A particle in a heptomino

· · · A ·
· · · B C
D E F G ·

A to G are unit squares. Bound the lowest eigenvalue λ of the continuum −∇² in the lettered region, with ψ = 0 on its walls. Where is the coarse lower bound's slack?

Bounds are rounded outwards (lower ones down, upper ones up). Gaps come from the printed bounds.

Enlarging the region lowers λ, so the enclosing 5×3 box gives λ ≥ π²(1/25 + 1/9) ≥ 1.491. Rounding it into a disc of the same area 7 also lowers it (Faber–Krahn), so λ ≥ 2.4048²π/7 ≥ 2.595. Along a wall-to-wall chord of length ℓ, the kinetic energy is at least π²/ℓ² per unit probability. Summed over the axis-parallel chords through a point, 1/ℓ² is 1/16 + 1/9 = 25/144 in G; 1/9 + 1/4 = 13/36 in B; 1/16 + 1 = 17/16 in D, E and F; 1/9 + 1 = 10/9 in A; 1/4 + 1 = 5/4 in C. So λ ≥ 25π²/144 ≥ 1.713.

The inscribed 4×1 rectangle DEFG gives λ ≤ 17π²/16 ≤ 10.49. A better trial state mixes the normalized ground states of three rectangles, each extended by zero: u₁ on DEFG (4×1, level 10.49), u₂ on ABG (1×3, level 10.97) and u₃ on BC (2×1, level 12.34). Where they overlap, (∫uᵢuⱼ, ∫∇uᵢ·∇uⱼ) is (0.0859, 0.148) for u₁u₂; (0.429, 1.54) for u₂u₃. These are rounded to the safe side, and ψ = 4u₁ + 10u₂ + 7u₃ has ∫ψ² ≥ 231.932 and ∫|∇ψ|² ≤ 2096.94, so λ ≤ 9.042.

Hersch's method gives each shared edge its own number p, and adds p∫ψ² over that edge to the energy on one side and −p∫ψ² on the other, which changes nothing in total. Each square then separates into intervals with these Robin coefficients at their ends (∞ at walls), and λ is at least the lowest square's level. The table gives each interval's two coefficients and its ground state, with rounded constants and coordinates measured within the square, and adds up the exact levels, each rounded down.

square | x ends: ground state | y ends: ground state | level ≥
A | (∞, ∞): sin(πx) | (−1.9, ∞): sinh(1.80(1−y)) | 9.86 − 3.24 = 6.62
B | (∞, 1.9): sin(2.27x) | (0.3, 1.9): sin(1.23(1−y) + 0.58) | 5.14 + 1.52 = 6.66
C | (−1.9, ∞): sinh(1.80(1−x)) | (∞, ∞): sin(πy) | −3.24 + 9.86 = 6.62
D | (∞, −1.9): sinh(1.80x) | (∞, ∞): sin(πy) | −3.24 + 9.86 = 6.62
E | (1.9, −1.8): sinh(1.80x + 1.8) | (∞, ∞): sin(πy) | −3.24 + 9.86 = 6.62
F | (1.8, −1.7): sinh(1.70x + 1.8) | (∞, ∞): sin(πy) | −2.88 + 9.86 = 6.98
G | (1.7, ∞): sin(2.22(1−x)) | (∞, −0.3): sin(1.35y) | 4.94 + 1.82 = 6.76

Hence λ ≥ 6.62, set by A, C, D and E. Subdividing tightens this. Each row below uses the optimal p on its grid for the lower bound, and Rayleigh–Ritz with piecewise biquadratic functions for the upper one. Graded parts grow as 1:3:5:… from both ends.

parts per side | numbers p | functions | lower | upper | gap/upper | time
1 | 6 | 13 | 6.71 | 8.00 | 16% | 5 ms
2 equal | 40 | 81 | 7.06 | 7.88 | 10% | 10 ms
4 equal | 192 | 385 | 7.40 | 7.80 | 5.1% | 20 ms
8 equal | 832 | 1665 | 7.59 | 7.77 | 2.3% | 60 ms
8 graded | 832 | 1665 | 7.667 | 7.752 | 1.1% | 70 ms
16 graded | 3456 | 6913 | 7.724 | 7.749 | 0.32% | 0.4 s

The certificate's 6.62 closes 78% of the gap between Faber–Krahn's 2.595 and the upper bound 7.749.

With undivided squares, the best p makes all 7 levels equal, and their Lagrange multipliers act as probabilities. On the best trial state the 7 inequalities have a total slack of 7.749 − 6.71 ≈ 1.0. The shares, uncertified, are:

square | multiplier | trial probability | slack
B | 50.7% | 56.2% | 53.9%
G | 25.6% | 22.3% | 34.8%
C | 11.7% | 10.7% | 4.7%
A | 4.7% | 6.2% | 3.2%
F | 7.1% | 4.4% | 3.4%
the other two together | 0.2% | 0.2% | <0.1%